A sum of squares for eight Majorana fermions with six couplings

The γᵢ are Hermitian, with γᵢγⱼ + γⱼγᵢ = 2δᵢⱼ, and act on 16 states, of both fermion parities. A string is a Hermitian product such as iγ₁γ₂, and squares to 1. Enclose the lowest eigenvalue E₀ of
  H = 2iγ₇γ₈ − 2γ₁γ₃γ₄γ₇ + γ₁γ₃γ₆γ₇ − γ₁γ₄γ₆γ₈ − 2γ₂γ₄γ₅γ₇ − γ₄γ₅γ₇γ₈

Bounds are rounded outwards (lower ones down, upper ones up). Unless stated otherwise, percentages come from the rounded numbers as printed.

Giving each term its own lowest eigenvalue, E₀ ≥ −9. The aim is to write the energy as a constant plus squares A†A, whose means cannot be negative. Take
  A₁ = 2 − 6γ₁γ₃γ₄γ₇ − γ₄γ₆ − 2iγ₁γ₃γ₄γ₈ − 2γ₁γ₂γ₃γ₅ + γ₁γ₃γ₅γ₈ − γ₃γ₆γ₇γ₈
    A₁†A₁ = 51 − 24γ₁γ₃γ₄γ₇ − 8γ₁γ₂γ₃γ₅ + 4γ₁γ₃γ₅γ₈ − 4γ₃γ₆γ₇γ₈ + 12γ₁γ₃γ₆γ₇ + 24iγ₇γ₈ − 24γ₂γ₄γ₅γ₇ − 12γ₄γ₅γ₇γ₈ − 12γ₁γ₄γ₆γ₈ − 2γ₃γ₄γ₇γ₈ + 4iγ₄γ₅ − 2γ₁γ₅γ₆γ₇
  A₂ = 6 − 2iγ₄γ₅ + 4γ₁γ₂γ₃γ₅ − 2γ₁γ₃γ₅γ₈ + γ₃γ₄γ₇γ₈ + 2γ₃γ₆γ₇γ₈
    A₂² = 65 − 24iγ₄γ₅ + 48γ₁γ₂γ₃γ₅ − 24γ₁γ₃γ₅γ₈ + 12γ₃γ₄γ₇γ₈ + 24γ₃γ₆γ₇γ₈ − 8iγ₃γ₄γ₅γ₆γ₇γ₈ + 4γ₁γ₄γ₅γ₇ − 8γ₁γ₅γ₆γ₇
Let W = 6A₁†A₁ + A₂², and compare it with the energy term by term:
operator | coefficient in W | in 72H
iγ₇γ₈ | 6·24 = 144 | 144
γ₁γ₃γ₄γ₇ | 6·(−24) = −144 | −144
γ₁γ₃γ₆γ₇ | 6·12 = 72 | 72
γ₁γ₄γ₆γ₈ | 6·(−12) = −72 | −72
γ₂γ₄γ₅γ₇ | 6·(−24) = −144 | −144
γ₄γ₅γ₇γ₈ | 6·(−12) = −72 | −72
γ₁γ₂γ₃γ₅ | 6·(−8) + 48 = 0 | 0
γ₁γ₃γ₅γ₈ | 6·4 − 24 = 0 | 0
γ₃γ₆γ₇γ₈ | 6·(−4) + 24 = 0 | 0
γ₃γ₄γ₇γ₈ | 6·(−2) + 12 = 0 | 0
iγ₄γ₅ | 6·4 − 24 = 0 | 0
γ₁γ₅γ₆γ₇ | 6·(−2) − 8 = −20 | 0
iγ₃γ₄γ₅γ₆γ₇γ₈ | −8 | 0
γ₁γ₄γ₅γ₇ | 4 | 0
1 | 6·51 + 65 = 371 | 0
So 72H = W − 371 + 20γ₁γ₅γ₆γ₇ + 8iγ₃γ₄γ₅γ₆γ₇γ₈ − 4γ₁γ₄γ₅γ₇. As ⟨W⟩ ≥ 0 and no string's mean exceeds 1 in size, E₀ ≥ (−371 − 20 − 8 − 4)/72 = −403/72 ≥ −5.5973.

For an upper bound, start from the uniform mixture with γ₁γ₃γ₄γ₇ = γ₂γ₄γ₅γ₇ = 1. With c = cos θ and s = sin θ, U = exp(iθG/2) has U†PU = cP + i·sPG if P anticommutes with G. Apply U in turn for
  G = γ₂γ₄γ₅γ₈, c₁ = 15/17, s₁ = 8/17
  G = iγ₁γ₂γ₅γ₆γ₇γ₈, c₂ = 15/17, s₂ = −8/17
  G = iγ₄γ₆, c₃ = 24/25, s₃ = −7/25
  G = iγ₂γ₈, c₄ = 24/25, s₄ = −7/25
Only products of the fixed strings have nonzero means in the starting state, so ⟨iγ₇γ₈⟩ = −s₁c₄ = −192/425, ⟨γ₁γ₃γ₄γ₇⟩ = c₁c₃ = 72/85, ⟨γ₁γ₃γ₆γ₇⟩ = c₁s₃ = −21/85, ⟨γ₁γ₄γ₆γ₈⟩ = −c₁s₂c₄ = 576/1445, ⟨γ₂γ₄γ₅γ₇⟩ = c₁c₂c₃c₄ = 5184/7225, ⟨γ₄γ₅γ₇γ₈⟩ = −c₁c₂c₃s₄ = 1512/7225. This gives ⟨H⟩ = 2·(−192/425) − 2·(72/85) − 21/85 − 576/1445 − 2·(5184/7225) − 1512/7225 ≤ −4.8876.

Hence −5.5973 ≤ E₀ ≤ −4.8876, a gap of 15% of the trial energy's depth below the spectrum's mean (at 0). Numerically (uncertified) E₀ ≈ −5.4201, so the upper bound has 75% of the slack. Of the unrounded lower bound's slack in the ground state, in shares rounded to add up, the squares in turn hold 16%, 3%, and the leftover terms 81%.